Barta bounds for the odd (0,2) level of charges 1 and 1 in a plane at R = 3

An electron in ℝ² has H = −½Δ − 1/r_A − 1/r_B in atomic units, with A and B fixed 3 apart. With ξ = (r_A+r_B)/3 and η = (r_B−r_A)/3, the odd (0,2) state is y f(ξ)g(η), y being the coordinate across the axis, where f has no node and g has 2 nodes. We enclose its energy E without any integral.

Bounds are rounded outwards (lower ones down, upper ones up). Gaps come from the printed bounds.

For E = −(2/9)p², 2r_Ar_B(H−E) acts on fg as the sum of
X = −(ξ²−1)∂² − 3ξ∂ + p²(ξ²−1) − 6ξ and Y = −(1−η²)∂² + 3η∂ + p²(1−η²).
X's lowest eigenvalue α and Y's third β grow with p and cancel at this level, so α + β ≥ 0 at some p proves E ≥ −(2/9)p². Barta's inequality, applied between the nodes, keeps them within the ranges of Xf/f and Yg/g for trial functions with the right numbers of nodes. These ratios have poles unless Xf and Yg vanish at the nodes.

From below, take p = 0.885, t = (ξ−1)/(ξ+1) in [0,1), and f = (ξ+1)^(1.89) e^(−0.885ξ)h(t). Then Xf/f has the term (1.77×3.39 − 6)ξ ≥ 0.0003, and the rest is −6.1803 − 4.5171t − [t(1−t)²h″ + (1.5 − 1.76t − 3.28t²)h′]/h. Put h = exp(∫v dt) with v = 0.9. That makes the rest
−7.5303 − 3.7431t + 4.572t² − 0.81t³,
whose turning and end values are −7.5303 at t = 0, −8.3637 at 0.47 and −7.5114 at 1. Adding the ξ term's 0.0003, α ≥ −8.364.
Put g = (η+0.51)(η−0.51)exp(∫v dη) with v ≈ 0.1050η, which makes Yg vanish at −0.51 and 0.51. Then Yg/g = 0.7832 − 0.7832η² − (1−η²)(0.1050 + 0.0110η²) + 3η(0.1050η) − (−7.6894 − 0.4199η²), the last bracket coming from differentiating the factor (η+0.51)(η−0.51). That is
8.3676 + 0.0455η² + 0.0110η⁴,
which runs from 8.3676 at η = 0 to 8.4241 at ±1. So β ≥ 8.367, α + β ≥ 0.003, and E ≥ −(2/9)(0.885)² ≥ −0.1741. Here and below, coefficients are shown rounded, but each step and value uses the exact ones.

From above, take p = 0.8, and f = (ξ+1)^(2.25) e^(−0.8ξ)h(t). Then Xf/f has the term (1.6×3.75 − 6)ξ = 0, and the rest is −6.975 − 6.188t − [t(1−t)²h″ + (1.5 − 0.7t − 4t²)h′]/h. Put h = exp(∫v dt) with v = 1.3. That makes the rest
−8.925 − 6.968t + 8.58t² − 1.69t³,
whose turning and end values are −8.925 at t = 0, −10.480 at 0.47 and −9.003 at 1. So α ≤ −8.92.
Put g = (η+0.51)(η−0.51)exp(∫v dη) with v ≈ 0.105η, which makes Yg vanish at −0.51 and 0.51. Then Yg/g = 0.64 − 0.64η² − (1−η²)(0.105 + 0.011η²) + 3η(0.105η) − (−7.689 − 0.420η²)
= 8.224 + 0.189η² + 0.011η⁴,
which runs from 8.224 at η = 0 to 8.424 at ±1. So β ≤ 8.43, α + β ≤ −0.49, and E ≤ −(2/9)(0.8)² ≤ −0.142.

At p = 0.885, α's floor −8.364 becomes −10.70 without the coefficient 0.9. At p = 0.885, β's floor 8.367 becomes 6.22 with the node ±0.51 at ±0.46 and 6.56 with the node ±0.51 at ±0.56. Without (ξ+1)^(1.89), Xf/f would fall like −3.345ξ and give no bound.

Tuning p, the nodes and the polynomials in the two exponents, of the listed degrees in t and η, gives these bounds on E. It starts from a fit to the finite-difference results below. The slack is how far the floors lie under α and β at the true p.
degrees | lower | upper | gap/(−E) | slack under α, β | time
0, 2 | −0.217 | −0.104 | 66% | 2, 0.001 | 0.1 s
0, 4 | −0.217 | −0.104 | 66% | 2, 8×10⁻⁶ | 0.1 s
1, 6 | −0.174 | −0.154 | 12% | 0.08, <10⁻⁶ | 0.2 s
1, 8 | −0.174 | −0.154 | 12% | 0.08, <10⁻⁶ | 0.2 s
2, 10 | −0.1725 | −0.1712 | 0.76% | 0.02, <10⁻⁶ | 0.3 s
3, 14 | −0.17203 | −0.17175 | 0.16% | 0.002, <10⁻⁶ | 0.6 s
4, 18 | −0.171997 | −0.171964 | 0.019% | 0.0008, <10⁻⁶ | 0.7 s

Finite differences, uncertified, give E ≈ −0.171981 and α = −β ≈ −8.389, with g vanishing at η ≈ ±0.509.